Ground state of 6 logarithmic charges on the interval (0, 1) beside 2 fixed charges

6 classical unit charges move on the interval (0, 1), with the pair energy −ln|x − x′|. Each also has the energy U(x) = −(1/2) ln|x| − ln|x − 1|, from a charge 1/2 fixed at 0 and a charge 1 fixed at 1. Find the lowest energy E₀, and how close small clusters come to it from below.

Bounds are rounded outwards (lower ones down, upper ones up). Gaps come from the printed bounds.

With the order fixed, every term is convex, so the energy lies above its tangent plane and a stationary point is that sector's minimum. Following Stieltjes, let y = Π(x − x_i). The force on x_i from the other mobile charges is y″/(2y′), and must equal U′ = −(1/2)/x − 1/(x − 1). So (x² − x)y″ + (3x − 1)y′ vanishes at all 6 zeros of y, and is a multiple of y. The leading power fixes the factor as 48.

The operator acts as x ↦ 3x − 1, x² ↦ 8x² − 4x, x³ ↦ 15x³ − 9x², x⁴ ↦ 24x⁴ − 16x³, x⁵ ↦ 35x⁵ − 25x⁴, x⁶ ↦ 48x⁶ − 36x⁵. Matching powers from the top, each coefficient is the one before times −36/13, −25/24, −16/33, −9/40, −4/45, −1/48, so y is proportional to the shifted Jacobi polynomial 1716x⁶ − 4752x⁵ + 4950x⁴ − 2400x³ + 540x² − 48x + 1, with zeros at 0.029, 0.148, 0.337, 0.559, 0.769, 0.927.

The energy needs only symmetric functions. The discriminant Π(x_i − x_j)² is 2⁻⁴·5⁵·7⁵·11⁻⁸·13⁻¹⁰, while |y(0)| = 2⁻²·3⁻¹·11⁻¹·13⁻¹ and |y(1)| = 2⁻²·3⁻¹·7·11⁻¹·13⁻¹. So
E₀ = 5 ln 2 + 1.5 ln 3 − 2.5 ln 5 − 3.5 ln 7 + 5.5 ln 11 + 6.5 ln 13,
which lies between 24.139968 and 24.139969.

Cluster bounds, for comparison. Averaging over all subsets of m charges, E is 30/(m(m − 1)) times the mean energy of a subset in the weaker field tU, with t = (m − 1)/5. The same equation gives a subset's minimum. The last column is the gap per pair, relative to the unit coupling.
m | t | polynomial | best positions | minimum | factor | lower bound | gap
2 | 1/5 | 52x² − 48x + 3 | 0.067, 0.856 | 0.92430 | 15 | 13.864 | 69%
3 | 2/5 | 52x³ − 72x² + 24x − 1 | 0.048, 0.445, 0.891 | 3.83611 | 5 | 19.180 | 33%
4 | 3/5 | 6409x⁴ − 11832x³ + 6786x² − 1248x + 39 | 0.039, 0.276, 0.622, 0.909 | 8.65542 | 5/2 | 21.638 | 17%
5 | 4/5 | 90428x⁵ − 208680x⁴ + 168720x³ − 56240x² + 6840x − 171 | 0.033, 0.194, 0.446, 0.714, 0.919 | 15.41576 | 3/2 | 23.123 | 6.8%